Zero-point isotope shift between ³⁹K¹³⁰Te and ⁴¹K¹³⁰Te

The ²Π state of ³⁹K¹³⁰Te, not rotating and with electron spin ignored, is modelled in cm⁻¹ on the whole line by

H = −0.551226 d²/dx² + V, V = 12640y² + 100y³ + 900y⁴ − 200y⁵, y = 1 − e⁻ˣ < 1.

Here x = 0.99(r − 3.215) for a bond length r in Å, and the reduced mass 29.9735 u gives the kinetic coefficient K = 0.551226. V was fitted to CCSD(T)/def2-TZVPP energies from 2.90 to 3.64 Å (rms error 0.7 cm⁻¹ about its unrounded minimum) and made to keep a single well outside that range; the rounded numbers define H.

For ⁴¹K¹³⁰Te (reduced mass 31.1421 u) V is the same and K = 0.530541. With E(K) the lowest eigenvalue, bound Δ = E(0.551226) − E(0.530541), and the rms spread of r in ³⁹K¹³⁰Te. All claims are about this model, not about experiment.

Bounds, including derived ones and any figure marked "at least", are rounded outwards (lower ones down, upper ones up). Percentages of Δ come from the printed bounds, and ⟨V⟩ is the printed upper bound less the kinetic energy.

Sturm's theorem gives V ≥ 12643(y + 1.3×10⁻⁵)² − 0.01, a Morse curve, so at each K used below

E(K) ≥ 1.000013√(12643K) − K/4 − 0.01.

This is 83.3347 for ³⁹K¹³⁰Te and 81.7585 for ⁴¹K¹³⁰Te. The state exp(−px − be⁻ˣ) has kinetic energy Kp/2. For ³⁹K¹³⁰Te, p = 151 and b = 151.5 give 41.6175630 and ⟨V⟩ ≈ 41.7466409, so E ≤ 83.3642039, with energy variance 0.006540. For ⁴¹K¹³⁰Te, p = 154 and b = 154.5 give 40.8516570 and ⟨V⟩ ≈ 40.9354469, so E ≤ 81.7871039, with energy variance 0.006751. From V ≥ 12600y², the next levels are at least 248.7 and 244. Temple's inequality subtracts 0.006540/165.34 and 0.006751/162.21, leaving the lower bounds 83.3641642 and 81.7870622.

Subtracting gives 1.547 ≤ Δ ≤ 1.606 with the Morse bound. But H is linear in K, so E(K) is concave, and the slope Δ/0.020685 lies between those of chords reaching a distance h further out on either side, to fictitious masses. Errors in E are then multiplied by 0.020685/h, while curvature costs more as h grows. With h = 0.02, the Morse formula gives E(0.571226) ≥ 84.8307 and E(0.510541) ≥ 80.2049, so

(84.8307 − 83.3642039)/0.02 ≤ Δ/0.020685 ≤ (81.7871039 − 80.2049)/0.02, or 1.51 ≤ Δ ≤ 1.64.

The table repeats this with three grades of bound on E, each also calculated at the fictitious masses. The last multiplies the trial state by a sextic in y (5 ms per mass), which gives [83.3641796, 83.3641797] and [81.7870809, 81.7870810] for the two real ones.

Δ from | Morse | Temple | Temple, 7 functions
subtraction | [1.547, 1.606] | [1.577060, 1.577142] | [1.5770986, 1.5770988]
h = 0.3 | [1.38, 1.93] | [1.39, 1.93] | [1.39, 1.93]
h = 0.08 | [1.50, 1.67] | [1.50, 1.66] | [1.50, 1.66]
h = 0.02 | [1.51, 1.64] | [1.548, 1.608] | [1.548, 1.608]
h = 0.005 | [1.43, 1.72] | [1.558, 1.597] | [1.558, 1.597]
h = 0.001 | [0.9, 2.2] | [1.560, 1.594] | [1.561, 1.594]

With the Morse bound, subtraction (3.7% of Δ) beats the best chords (8.2%, at h = 0.02). With Temple's, subtraction (0.0052% of Δ) beats the best chords (2.2%, at h = 0.001). With 7 functions, subtraction (1.3×10⁻⁵% of Δ) beats the best chords (2.1%, at h = 0.001). The table's best ends give 1.5770986 ≤ Δ ≤ 1.5770988 cm⁻¹. The harmonic rule √12640·(√0.551226 − √0.530541) = 1.58113 is too high by at least 0.0040; less the Morse term 0.020685/4 it is 1.57596, too low by at least 0.0011.

The slope dE/dK is ⟨−d²/dx²⟩. Chords to K = 0.551226 ± 0.0006, with 11 functions, put it between 75.499 and 75.541, so Heisenberg's inequality gives Var x ≥ 1/(4·75.541). In the other direction, the sum rule Σₙ(Eₙ − E₀)|x₀ₙ|² = 0.551226 gives Var x ≤ 0.551226/(E₁ − E₀). From V ≥ 12700y² − 2, E₂ ≥ 412, and Lehmann's method with 10 functions proves E₁ − E₀ ≥ 165.97. Dividing by the scale 0.99 Å⁻¹, the rms spread of r in ³⁹K¹³⁰Te lies in [5.810, 5.822] pm. A grid solution has 5.816 pm, with 0.33% of the sum rule beyond n = 1 (both uncertified). The harmonic value 5.80424 pm is too low by at least 0.0057 pm.

Gaps and ratios use the printed bounds unless stated. Intermediate decimals and uncertified values are each rounded from full precision.